Moment hierarchy for a compass–Heisenberg-type model on the diamond-decorated triangular lattice, K = (−1, −1, −1), J = 0.2

Spins 1/2 with Pauli matrices σ = (X, Y, Z) sit on the infinite triangular lattice with every bond replaced by a bonded pair of sites, each joined to both its ends. Its 2D cell has seven sites (A, B1 to B6), and B4(−1,0) is B4 shifted by (−1,0) cells. Each cell's 15 bonds form three symmetry classes:
class 1, K₁ = −1: x-bonds A–B1, A–B2, A–B3, A–B4, A–B5, A–B6 (making six-arm stars)
class 2, K₂ = −1: y-bonds A–B4(−1,0), A–B5(1,−1), A–B6(0,1); z-bonds A–B1(0,1), A–B2(1,−1), A–B3(−1,0) (making six-arm stars)
class 3, K₃ = −1: x-bonds B1–B6, B2–B5, B3–B4 (making dimers)
H = Σ K σᵞᵢσᵞⱼ + J Σ σᵢ·σⱼ counts each bond once, with J = 0.2. Here γ is the bond's own axis. Bound the ground-state energy per site, e.

Bounds and proved ranges are rounded outwards (lower ends down, upper ends up), and a tiny safety margin can shift even round values. Gaps and percentages come from the printed numbers.

Let k₁, k₂, k₃ be the means of ⟨σᵞσᵞ⟩ over each class and c₁, c₂, c₃ those of ⟨σ·σ⟩ over each class. Then e = −(6/7)k₁ − (6/7)k₂ − (3/7)k₃ + (6/35)c₁ + (6/35)c₂ + (3/35)c₃. A symmetry that permutes the bonds' axes permutes X, Y and Z with them, by a rotation that includes time reversal if the permutation is odd. One bond is diagonal in Bell states, with levels 0.4, 1.2, −0.8, −0.8. Term by term, e ≥ −(15/7) × 0.8 > −1.7143.

Any state bounds e from above. These repeat a unit along the given cell vectors, perhaps with commuting or disjoint gates on top, so that interval arithmetic can evaluate them on the infinite lattice.
optimized unit | repeated by | e ≤
14 unentangled spins | (1,0) (1,−2) | −1.0857
14 spins with 30 commuting gates exp(−iθSᶻSᶻ), one a bond, in local axes | (1,0) (1,−2) | −1.1212
one 14-site cluster | (1,0) (1,−2) | −1.1229
one 14-site cluster joined by two 4-site gates | (1,0) (1,−2) | −1.1230

The matrix ⟨P†Q⟩ over any list of operators is positive semidefinite in every state. A ground state averaged over symmetries keeps its energy, so entries can be equated under translations and 12 point operations, and many vanish or coincide by spin symmetries and time reversal. Optimizing over the remaining entries, or moments, is a semidefinite program, whose dual certificate is verified in interval arithmetic. Lists are centred on A and B1, with 1 included, and reach is the sum of an operator's sites' distances from the centre, in bonds. For example, with A, B1, B4(−1,0), B1(0,1) as sites 0 to 3, the matrix's real part includes
P \ Q | X₀ | X₁ | X₂ | iZ₀Y₂ | iZ₀Y₃
X₀ | 1 | k₁ | ⟨X₀X₂⟩ | k₂ | ⟨Y₀Y₃⟩
X₁ | k₁ | 1 | ⟨X₁X₂⟩ | 0 | 0
X₂ | ⟨X₀X₂⟩ | ⟨X₁X₂⟩ | 1 | −⟨Y₀Y₃⟩ | 0
iZ₀Y₂ | k₂ | 0 | −⟨Y₀Y₃⟩ | 1 | ⟨Y₂Y₃⟩
iZ₀Y₃ | ⟨Y₀Y₃⟩ | 0 | 0 | ⟨Y₂Y₃⟩ | 1

rung | operators added (how many at each centre) | moments | e ≥ | relative gap to −1.1230 | seconds
1 | X, Y, Z to reach 1 (39+12); H's own bond strings to reach 1 (36+9) | 32 | −1.2265 | 9.2% | <0.1
2 | X, Y, Z to reach 5 (489+318); H's own bond strings to reach 4 (90+105) | 1270 | −1.1913 | 6.1% | 2
3 | other Pauli strings on bonds to reach 2 (108+30) | 1373 | −1.1647 | 3.7% | 2
4 | X, Y, Z to reach 6 (543+606); other Pauli strings on bonds to reach 6 (684+330) | 4086 | −1.1646 | 3.7% | 22

Starting from rung 3's −1.1647, each group of operators is either dropped or extended by one shell, and the extensions' gains were used to choose rung 4:
operators | e ≥ if dropped | next reach (how many) | moments | e ≥ if extended
X, Y, Z | −1.2264 | 6 (543+606) | 1588 | −1.1647
H's own bond strings | −1.1649 | 5 (270+165) | 2213 | −1.1647
other Pauli strings on bonds | −1.1913 | 3 (180+150) | 1957 | −1.1647
Dropping X, Y, Z costs most, 0.0617 or 148% of that rung's gap.

Rung 4 raises the −1.7143 found by hand to −1.1646, with a separate certificate that isn't printed. So −1.1646 ≤ e ≤ −1.1230, which is 0.0373 to 0.0789 below the unentangled state's −1.0857. Minimizing and maximizing a mean under rung 3 and e ≤ −1.1230 bounds it too.
symmetry-averaged mean | rung 4, uncertified | best trial state | proved range
k₁ | 0.935 | 0.953 | ≥ 0.761
k₂ | 0.130 | 0.114 | −0.012 to 0.297
k₃ | 0.978 | 0.984 | not run
c₁ | 0.920 | 0.951 | not run
c₂ | −0.435 | −0.200 | not run
c₃ | 0.974 | 0.980 | ≥ 0.714

At other values of J, rung 3 and a state with commuting gates, its repeating unit and angles chosen afresh for each row, give these bounds, beside some of the rung's uncertified means:
J | e ≥ | e ≤ | relative gap | c₁ | c₂ | c₃
−0.4 | −2.1805 | −2.1741 | 0.29% | 0.98 | 0.99 | 0.98
−0.2 | −1.7601 | −1.7534 | 0.38% | 0.97 | 0.98 | 0.98
0 | −1.3506 | −1.3381 | 0.93% | 0.92 | 0.17 | 0.97
0.4 | −1.0215 | −0.9364 | 9.1% | 0.87 | −0.67 | 0.96
0.6 | −0.9504 | −0.8768 | 8.4% | 0.58 | −0.99 | 0.86
1 | −1.4484 | −1.3001 | 11% | −0.91 | −0.89 | −0.39